Choosing moments to bound the energy of an eight-site piece of the square lattice in the Hubbard model

The sites, with one orbital each, lie on a square grid:

 1   2   3   4
     5   6   7   8

The nine nearest-neighbour bonds are 1–2–3–4, 5–6–7–8, 2–5, 3–6 and 4–7. The Hamiltonian is H = −Σ tᵢⱼhᵢⱼ + U Σ nᵢ↑nᵢ↓, where hᵢⱼ = Σσ (c†ᵢσ cⱼσ + h.c.) hops along a bond. The hopping tᵢⱼ is 0.5 on 3–6, and 1 on the other bonds, with U = 12.

E₀ is the lowest energy of this finite lattice model with seven electrons. Which of 11 families of constraints raise a lower bound on it most?

Bounds are rounded outwards (lower ones down, upper ones up), and in the table of candidates, shares between 1.5% and 2% are rounded down. Unless stated otherwise, gaps and percentages come from the printed numbers.

The one-electron levels are ±2.325, ±1.453, ±0.761 and ±0.389, so seven free electrons leave an open shell, with one in the orbital at −0.389, at a total of −9.47. With the interaction, the best determinant found gives E₀ ≤ −2.594, and a Lanczos vector of spin 1/2 over 3920 determinants gives E₀ ≤ −3.504. Their difference, 0.910, serves as the correlation energy.

A ground state chosen with total Sᶻ = ½ makes the matrix ⟨A†B⟩ positive semidefinite for A, B in any list of operators, and has ⟨A†(Σnᵢ − 7)⟩ = ⟨A†(Sᶻ − ½)⟩ = 0, so the least ⟨H⟩ under these conditions is a lower bound. The first list has 1, cᵢσ, nᵢ, nᵢ↑nᵢ↓, cᵢ↑cᵢ↓, the spins Sᵢ and their adjoints. Averaging over the symmetry (1↔8, 2↔7, 3↔6, 4↔5) leaves 208 unknown moments, and the bound is −9.469, which up to rounding is no better than dropping the interaction. No state has the optimal moments found. They make site 2 empty, single and double with probabilities p₀ = 0.049, p₁ = 0.951 and p₂ = 0.000, for which Cauchy–Schwarz limits √(⟨h₁₂⟩² + ⟨h₂₃⟩² + ⟨h₂₅⟩²) to √(8p₁)(√p₀ + √p₂) = 0.61, yet they have √(1.338² + 0.975² + 0.911²) = 1.89.

At site 2 the equations of motion are
  [c₂↑, H] = −c₁↑ − c₃↑ − c₅↑ + 12n₂↓c₂↑,
  [n₂↓c₂↑, H] = 12n₂↓c₂↑ − (n₂↓c₁↑ − S⁻₂c₁↓ + c†₁↓c₂↑c₂↓) − (n₂↓c₃↑ − S⁻₂c₃↓ + c†₃↓c₂↑c₂↓) − (n₂↓c₅↑ − S⁻₂c₅↓ + c†₅↓c₂↑c₂↓).
They suggest some of these 11 candidates, each taken together with adjoints, spin-rotated images and i ↔ j:
- Hubbard operators: nᵢ↓cᵢ↑ on the 8 sites
- bond hops: c†ᵢσ cⱼσ′ on the 9 bonds
- bond pairs: cᵢσ cⱼσ′ on the 9 bonds
- spin-dressed electrons: Sᶻᵢcⱼ↑ + S⁻ᵢcⱼ↓ on the 9 bonds
- charge-dressed electrons: nᵢcⱼ↑ on the 9 bonds
- assisted hops: Σσ (nᵢ,−σ − ½)c†ᵢσ cⱼσ on the 9 bonds
- spin-dressed Hubbard operators: Sᶻᵢ(nⱼ↓ − ½)cⱼ↑ + S⁻ᵢ(nⱼ↑ − ½)cⱼ↓ on the 9 bonds
- distant spin dressings: Sᶻᵢcₖ↑ + S⁻ᵢcₖ↓ on the 10 pairs i, k two bonds apart
- distant charge dressings: nᵢcₖ↑ on the 10 pairs i, k two bonds apart
- two-site density matrices: ρ ⪰ 0 on the 9 bonds
- three-site density matrices: ρ ⪰ 0 on the 14 connected triples

Each round tries every candidate left. The table gives the share of the remaining gap that it closes, and the best is kept. A row ends when its family is kept, and too large means over 3500 moments. Nothing tried in round 6 reaches 2%, so we stop there. Figures for sets whose bounds aren't printed use unrounded values.

candidate | round 1 | round 2 | round 3 | round 4 | round 5 | round 6
Hubbard operators | 74% | 39%
bond hops | 60% | 32% | 11% | <0.1% | 0% | <0.1%
bond pairs | 43% | 21% | 12% | 1% | 0.2% | <0.1%
spin-dressed electrons | 0% | 37% | 41%
charge-dressed electrons | 35% | 5% | 11% | 6% | 7% | too large
assisted hops | 59% | 20% | 19% | 4% | 0.1% | <0.1%
spin-dressed Hubbard operators | 0% | 12% | 29% | 29%
distant spin dressings | 0% | 1% | 14% | 11% | 22%
distant charge dressings | 0% | 0% | 1.5% | 2% | 3% | too large
two-site density matrices | 55% | 0% | 0% | 0% | 0% | 0%
three-site density matrices | 84%

round | added | moments | largest block | seconds for the kept set | E₀ ≥ | gap/correlation energy
1 | three-site density matrices | 1421 | 12 | 1.8 | −4.486 | 108%
2 | Hubbard operators | 1451 | 12 | 1.8 | −4.103 | 66%
3 | spin-dressed electrons | 1651 | 17 | 2.6 | −3.855 | 39%
4 | spin-dressed Hubbard operators | 2027 | 26 | 5.1 | −3.752 | 27%
5 | distant spin dressings | 2854 | 36 | 15 | −3.698 | 21%

The spin-dressed electrons work together with the three-site density matrices: they raise the bound by under 0.001 in round 1, but by 0.367 in round 2. Once the three-site density matrices are in, the gain from Hubbard operators falls from 4.415 to 0.383. Leaving one family out of the final set multiplies its gap by 1.91 (three-site density matrices), 2.3 (Hubbard operators), 1.85 (spin-dressed electrons), 1.62 (spin-dressed Hubbard operators) and 1.28 (distant spin dressings).

Here are some uncertified moments of the optima found, beside the symmetry-averaged trial state's.

moment | round 1 | round 2 | round 5 | trial state
⟨n₁⟩ | 0.939 | 0.946 | 0.946 | 0.932
⟨n₂⟩ | 0.858 | 0.842 | 0.837 | 0.817
⟨n₃⟩ | 0.849 | 0.841 | 0.852 | 0.874
⟨n₄⟩ | 0.854 | 0.871 | 0.866 | 0.876
⟨n₁↑n₁↓⟩ | 0.008 | 0.009 | 0.007 | 0.007
⟨n₂↑n₂↓⟩ | 0.030 | 0.024 | 0.019 | 0.017
⟨n₃↑n₃↓⟩ | 0.024 | 0.017 | 0.015 | 0.015
⟨n₄↑n₄↓⟩ | 0.020 | 0.013 | 0.013 | 0.014
⟨h₁₂⟩ | 0.636 | 0.651 | 0.582 | 0.603
⟨h₂₃⟩ | 0.819 | 0.702 | 0.620 | 0.570
⟨h₂₅⟩ | 0.793 | 0.631 | 0.566 | 0.508
⟨h₃₄⟩ | 0.807 | 0.687 | 0.672 | 0.704
⟨h₃₆⟩ | 0.729 | 0.529 | 0.275 | 0.061
⟨S₁·S₂⟩ | −0.358 | −0.430 | −0.373 | −0.367
⟨S₂·S₃⟩ | −0.314 | −0.236 | −0.216 | −0.179
⟨S₂·S₅⟩ | −0.337 | −0.216 | −0.165 | −0.109
⟨S₃·S₄⟩ | −0.364 | −0.359 | −0.345 | −0.450
⟨S₃·S₆⟩ | −0.248 | −0.079 | −0.027 | −0.010

With the multipliers checked in interval arithmetic, the families kept give −3.698 ≤ E₀ ≤ −3.504. For other values of U, here is the bracket with the first list and Hubbard operators, and the share of it that one more family closes.

U | −8 | −2 | 1 | 2 | 4 | 8 | 16
E₀ ≤ | −28.121 | −13.029 | −8.111 | −7.029 | −5.545 | −4.121 | −3.173
E₀ ≥ | −29.503 | −13.469 | −8.264 | −7.469 | −6.468 | −5.503 | −4.799
bond hops | 4% | 7% | 4% | 4% | 3% | 2% | 2%
bond pairs | 0% | 0% | 0% | 0% | 0% | 0% | 0%
spin-dressed electrons | 14% | 22% | 62% | 59% | 54% | 54% | 55%
charge-dressed electrons | 36% | 38% | 30% | 21% | 16% | 21% | 33%
assisted hops | 14% | 0% | 0% | 1% | 5% | 21% | 47%
spin-dressed Hubbard operators | 7% | 9% | 17% | 15% | 14% | 19% | 31%
distant spin dressings | 10% | 17% | 41% | 33% | 31% | 32% | 31%
distant charge dressings | 18% | 18% | 13% | 10% | 8% | 6% | 9%
two-site density matrices | 30% | 14% | 18% | 14% | 14% | 30% | 53%
three-site density matrices | 52% | 34% | 32% | 34% | 39% | 52% | 67%